Two qubits, and one mode with transverse coupling

With Pauli matrices X, Y, Z and an untruncated oscillator a, in units of a's quantum,
H = 0.5Z₁ + Z₂ + a†a + 0.8(X₁ − X₂)(a + a†).
Bound the ground energy E from below, by sums of squares and by constraints on the ground state's moments.

Bounds are rounded outwards (lower ones down, upper ones up). Gaps and percentages come from the printed numbers, unless stated otherwise.

H is real and commutes with Z₁Z₂(−1)^(a†a). A Ritz state with up to 16 quanta gives E ≤ −2.83540372, which is S ≈ 1.34 below the uncoupled level at −1.500. Dropping the square A†A with A = 0.8(X₁ − X₂) + a leaves −1.28 + 0.5Z₁ + Z₂ + 1.28X₁X₂, so E ≥ −3.2520, a gap of 0.31 S.

Any other squares A†A may be dropped too, if what remains acts on the qubits alone. Letting A combine a, a† and qubit operators of the same symmetry gives −2.9158, closing 81% of that gap. Further terms in A, the best pair first, with the runners-up in brackets:
X₁X₂a and X₁X₂a†: −2.8493, 97% closed (in their place, the pair with Z₁a would reach about −2.8799 and that with Z₁Z₂a −2.8836).
Z₂a and Z₂a†: −2.8469, 97% closed (in their place, the pair with iX₁Y₂a would reach about −2.8469 and that with Y₁Y₂a −2.8483).
Y₁Y₂a and Y₁Y₂a†: −2.8456, 98% closed (in their place, the pair with Z₁a would reach about −2.8458 and that with iY₁X₂a −2.8458).

Pruned and rounded, such a certificate is H = R + Σ Qᵢⱼvᵢ†vⱼ, with Q positive semidefinite and given by its lower triangle:
v = (X₁, X₂, X₁Z₂, Z₁X₂, a, a†, X₁X₂a, X₁X₂a†),
Q = [0.781; −0.517, 0.758; 0.354, −0.224, 0.162; −0.098, 0.173, −0.042, 0.042; 0.4, −0.4, 0.178, −0.085, 0.25; −0.4, 0.4, −0.178, 0.085, −0.249, 0.25; −0.4, 0.4, −0.178, 0.085, −0.249, 0.249, 0.25; −0.4, 0.4, −0.178, 0.085, −0.249, 0.249, 0.249, 0.25].
Expanding reproduces H's terms with oscillators, here up to adjoints:
X₁a: 0.4 − 0.4 + 0.4 + 0.4 = 0.8
X₂a: −0.4 − 0.4 − 0.4 + 0.4 = −0.8
a†a: 0.25 + 0.25 + 0.25 + 0.25 = 1
iY₁a: 0.085 − 0.085 = 0
iY₂a: −0.178 + 0.178 = 0
X₁Z₂a: 0.178 − 0.178 = 0
Z₁X₂a: −0.085 + 0.085 = 0
a²: −0.249 + 0.249 = 0
X₁X₂a²: −0.249 + 0.249 = 0
X₁X₂a†a: −2·0.249 + 2·0.249 = 0
What remains is R = −2.243 + 0.154Z₁ + 0.292Z₂ + 0.536X₁X₂ + 0.084Y₁Y₂, whose lowest eigenvalue gives E ≥ −2.879. This short version closes 90% of the first gap.

Allowing every A that is linear in the oscillator is the same as minimizing ⟨H⟩ over moments of degree 2 with all ⟨A†A⟩ ≥ 0, and gives −2.8445. An eigenstate also has ⟨[H, O]⟩ = 0, which that optimum violates. Of the most violated cases, these four gain most, with shares from unrounded bounds:
[H, X₁Z₂a] = −0.8Z₂ + 0.8iX₁Y₂ − X₁Z₂a + iY₁Z₂a + 1.6i(X₁Y₂a² + X₁Y₂a†a) has the mean −0.20. Imposed alone, it closes 23% of what is left.
[H, Z₁X₂a] = 0.8Z₁ − 0.8iY₁X₂ − Z₁X₂a + 2iZ₁Y₂a − 1.6i(Y₁X₂a² + Y₁X₂a†a) has the mean 0.21. Imposed alone, it closes 19% of what is left.
[H, X₁X₂a²] = 1.6(X₁a − X₂a) − 2X₁X₂a² + 2iX₁Y₂a² + iY₁X₂a² has the mean −0.26. Imposed alone, it closes 11% of what is left.
[H, iY₂a] = 0.8Z₂ − 0.8iX₁Y₂ + 2X₂a − iY₂a + 1.6(Z₂a² + Z₂a†a) has the mean −0.21. Imposed alone, it closes 5.2% of what is left.
A ground state has ⟨O†[H, O]⟩ ≥ 0 as well, since O cannot lower its energy. One case limits the fourth moment:
O = a²: ⟨1.6(X₁a†²a − X₂a†²a) + 2a†²a²⟩ ≤ 0.

In the table O runs over the products whose commutator fits the degree, and ⟨Oᵢ†[H, Oⱼ]⟩ is a positive matrix.
constraints | moments | lower bound | gap/S | time
degree 2: squares | 27 | −2.8445 | 0.0068 | 10 ms
and [H, O] | 27 | −2.8372 | 0.0013 | 10 ms
and O†[H, O] | 27 | −2.83634 | 7.0e-4 | 40 ms
degree 4: squares alone | 65 | −2.8445 | 0.0068 | 40 ms
and O†[H, O] for O = a² | 65 | −2.8408 | 0.0040 | 30 ms
and [H, O] | 65 | −2.83617 | 5.7e-4 | 30 ms
and O†[H, O] | 65 | −2.83540376* | 3.0e-8 | 0.2 s
*Proved, but the solver was too inaccurate to tell whether these constraints give more.
Squares of degree 4 alone gain nothing, as their quartic terms cannot cancel. The solver's residuals are bounded with the ground state's ‖aᵏψ‖ ≤ 1.6ᵏ, which follows from taking those powers for O. Maximizing ⟨H⟩ under the last row's constraints gives E ≤ −2.83488 with no trial state.

With ⟨H⟩ held below the Ritz bound, the sixth row encloses these moments of the equal mixture of ground states:
moment | first row's optimum (uncertified) | proved
⟨Z₁⟩ | −0.273 | [−0.26, −0.24]
⟨Z₂⟩ | −0.427 | [−0.434, −0.426]
⟨X₁a⟩ | −1.436 | [−1.44, −1.41]
⟨X₂a⟩ | 1.355 | [1.33, 1.36]
⟨a²⟩ | 2.233 | [2.19, 2.23]
⟨a†a⟩ | 2.185 | [2.12, 2.17]